The mean radius and inner probability of an exciton in Haken's polaron potential, for l = 1

One particle moves in the 3D continuum with H = −½∇² + V, where V = −1/r − exp(−r/4)/(6r) − exp(−r/2)/(6r). Its lowest state with angular momentum l = 1 is ψ, with energy E₀. Enclose the mean radius ⟨r⟩ and the inner probability P that r < 6, using trial functions that are r exp(−κr) times a polynomial of n terms. Bounds are rounded outwards. Widths are taken from the printed bounds; other table entries, intermediate steps and diagnostics use unrounded values.

The bound τ is rounded up, except where it multiplies another number. The table's energies E are rounded up too.

The exponentials are at most 1, so V ≥ −4/(3r), and the second l = 1 level is at least that Coulomb problem's, β = −8/81.

Take the radial trial function φ = (1 − r/50)g, with g = r exp(−3r/5). Averages over the density g²r² are [rᵏ exp(−μr)] = (324/3125)(k + 4)!/(6/5 + μ)^(k + 5). Hφ = hg, with h = 6/(25r) − 49/250 + 9r/2500 + (−1/(6r) + 1/300) exp(−r/4) + (−1/(6r) + 1/300) exp(−r/2). The squared norm is 1 − 1/6 + 1/120 = 101/120, while [(1 − r/50)h] ≈ −0.131202 and [h²] ≈ 0.0205043. So E ≈ −0.15588, which before rounding leaves the variance σ² ≈ 6.1924×10⁻⁵. By Temple and Eckart, φ's angle to ψ has tan θ ≤ τ = σ/(β − E) = 0.0078692/0.057118 ≈ 0.1378.

A small angle alone does not bound an unbounded A. But expanding ⟨ψ|A|φ⟩ about either state shows that their means differ by at most τ(Δ + Δ_ψ), where Δ and Δ_ψ are the standard deviations of A in φ and ψ. For A = r, φ has ⟨A⟩ = 2435/606 ≈ 4.018 and ⟨A²⟩ = 17600/909, so Δ = 1.793. The gap limits ψ's spread: Aψ's excited part has the energy ½⟨A′²⟩, so Δ_ψ² ≤ ⟨A′²⟩/(2(β − E)) ≤ 2.959². So ⟨A⟩ ≤ 4.018 + 0.1378×(1.793 + 2.959) ≈ 4.673. From below, A ≥ 0 is enough (Weinhold): ⟨A⟩ ≥ ⟨ψ|A|φ⟩²/4.018 ≥ (4.018 − 0.1378×1.793)²/(4.018(1 + τ²)) ≈ 3.473.

In φ, P = 1 − 179.89 exp(−36/5) ≈ 0.8657 = sin²(1.196). A projector's angle changes by at most θ ≤ 0.1370, so P lies in [0.759, 0.945].

Each row takes the round κ with the least τ, in a range set by a numerical estimate of ⟨r⟩, with round coefficients up to n = 2 and Ritz vectors beyond, all evaluated in exact rationals. The times leave out the search:
n | κ | ms | E | σ | τ | ⟨r⟩ in φ | in ψ | P in φ | in ψ
1 | 3/5 | 0.6 | −0.155867 | 0.0117 | 0.205 | 4.167 | [3.30, 5.16] | 0.8445 | [0.674, 0.960]
2 | 3/5 | 1 | −0.155883 | 0.00787 | 0.138 | 4.018 | [3.47, 4.68] | 0.8657 | [0.759, 0.945]
3 | 2/3 | 3 | −0.156032 | 0.000966 | 0.0169 | 4.127 | [4.06, 4.21] | 0.8461 | [0.833, 0.859]
4 | 2/3 | 5 | −0.156032 | 0.000860 | 0.0151 | 4.126 | [4.06, 4.20] | 0.8461 | [0.835, 0.857]
6 | 3/4 | 10 | −0.156032 | 9.43×10⁻⁵ | 0.00165 | 4.127 | [4.120, 4.135] | 0.8463 | [0.8451, 0.8475]
8 | 3/4 | 14 | −0.156032 | 6.98×10⁻⁶ | 0.000122 | 4.1267 | [4.1262, 4.1274] | 0.84629 | [0.84620, 0.84638]
12 | 4/5 | 32 | −0.156032 | 7.63×10⁻⁸ | 1.34×10⁻⁶ | 4.126712 | [4.126706, 4.126719] | 0.8462897 | [0.8462887, 0.8462907]

The last intervals are 0.00032% and 0.00024% of their middles wide. Finite differences (uncertified) give ⟨r⟩ = 4.127 and P = 0.8463, and the rest of the spectrum from −0.0628, so β keeps 61% of the gap. The worked φ's true tan θ is 0.034, against 0.14. For ⟨r⟩, the true Δ_ψ is 1.89, against the last row's bound of 2.96.